A one-dimensional cluster A₂B with contact forces

The real line holds two bosons A of mass 5 and one particle B of mass 4. H = Σpᵢ²/2mᵢ + Σgᵢⱼδ(xᵢ − xⱼ) over three pairs (ħ = 1), where g(AA) = −1 and g(AB) = −4. Is A₂B stable, and where is the bottom E of its spectrum?

Decimal bounds, including those on the margin of stability, are rounded outwards (lower ones down, upper ones up). Percentages come from the printed bounds.

A pair of reduced mass μ has the cusp exp(−κ|x|), with κ = −μg: κ(AA) = 1 × 5/2 = 5/2 and κ(AB) = 4 × 20/9 = 80/9. So A₂ is bound at −½ × 5/2 × 1 = −5/4 and AB is bound at −½ × 80/9 × 4 = −160/9.

Hall–Post: the internal kinetic energy is the sum of the pairs' relative ones with weights (mᵢ + mⱼ)/14, and each weight divides that pair's energy. That gives E ≥ −(5/4)/(5/7) − 2 × (160/9)/(9/14) = −18487/324 ≥ −57.0587.

Barta: E is at least the least Hψ/ψ of any positive ψ. The product ψ of the three cusps cancels every δ, and decays in each gap at the rate a = Σκ of the pairs spanning it. With vᵢ = −∂ᵢ ln ψ/mᵢ, the two orderings up to reflection have
ordering | a | v | Hψ/ψ = −Σ½mv² | probability
AAB | 205/18, 160/9 | −41/18, −23/18, 40/9 | −8405/648 − 2645/648 − 3200/81 = −18325/324 | 41/73
ABA | 205/18, 205/18 | −41/18, 0, 41/18 | −8405/648 − 8405/648 = −8405/324 | 32/73
The least value, in AAB, proves E ≥ −18325/324 ≥ −56.5587. The probabilities go as 1/Πa, halved for ABA with no separate mirror image, and averaging gives E ≤ −113365/2628 ≤ −43.1373.

The v need not be a gradient. Squaring ∂ᵢ + mᵢvᵢ proves E ≥ −max Σ½mv² whenever the separation speeds of two neighbours, before and after their exchange, add up to at least −2g: 2 for AA and 8 for AB. The optimum rounds to this, with v reversed and negated in mirror images.
ordering | v | Σ½mv²
AAB | −2.07, −1.07, 3.94 | 44.6217
ABA | −2.99, 0, 2.99 | 44.7005
In AAB, for instance, AA has 2 × 1 = 2 and AB has 5.01 + 2.99 = 8 with ABA. Hence E ≥ −44.7005.

For an upper bound, let the rate in a gap depend freely on the two groups that it separates: a = 12.5 for A–AB and 16.7 for B–A₂.
ordering | probability | v | Σ½mv² | contacts Σga
AAB | 0.5995 | −2.5, −0.84, 4.175 | 52.25 | −12.5 − 66.8 = −79.3
ABA | 0.4005 | −2.5, 0, 2.5 | 31.25 | −50 − 50 = −100
The unrounded entries give E ≤ −43.7498, and sums of 3, 8 and 24 such functions, with identical particles told apart and then symmetrized, give −43.9683, −44.0358 and −44.0449 (0.77 s).

Against E ≤ −44.0449, relative gaps are 30% for Hall–Post, 28% for Barta and 1.4% for the unrounded v, whose bound is −44.6489 (7 ms). Uncertified, the optimum's multipliers (and the trial state) give probability 0.655 (0.619) to AAB and 0.345 (0.381) to ABA, while ⟨δ⟩ is 6.79 (7.28) for AA and 10.31 (10.10) for AB.

Thresholds are −160/9 for A + AB and −5/4 for B + A₂. So A₂B is stable, by at least 26.2671 and at most 26.8712, against A + AB.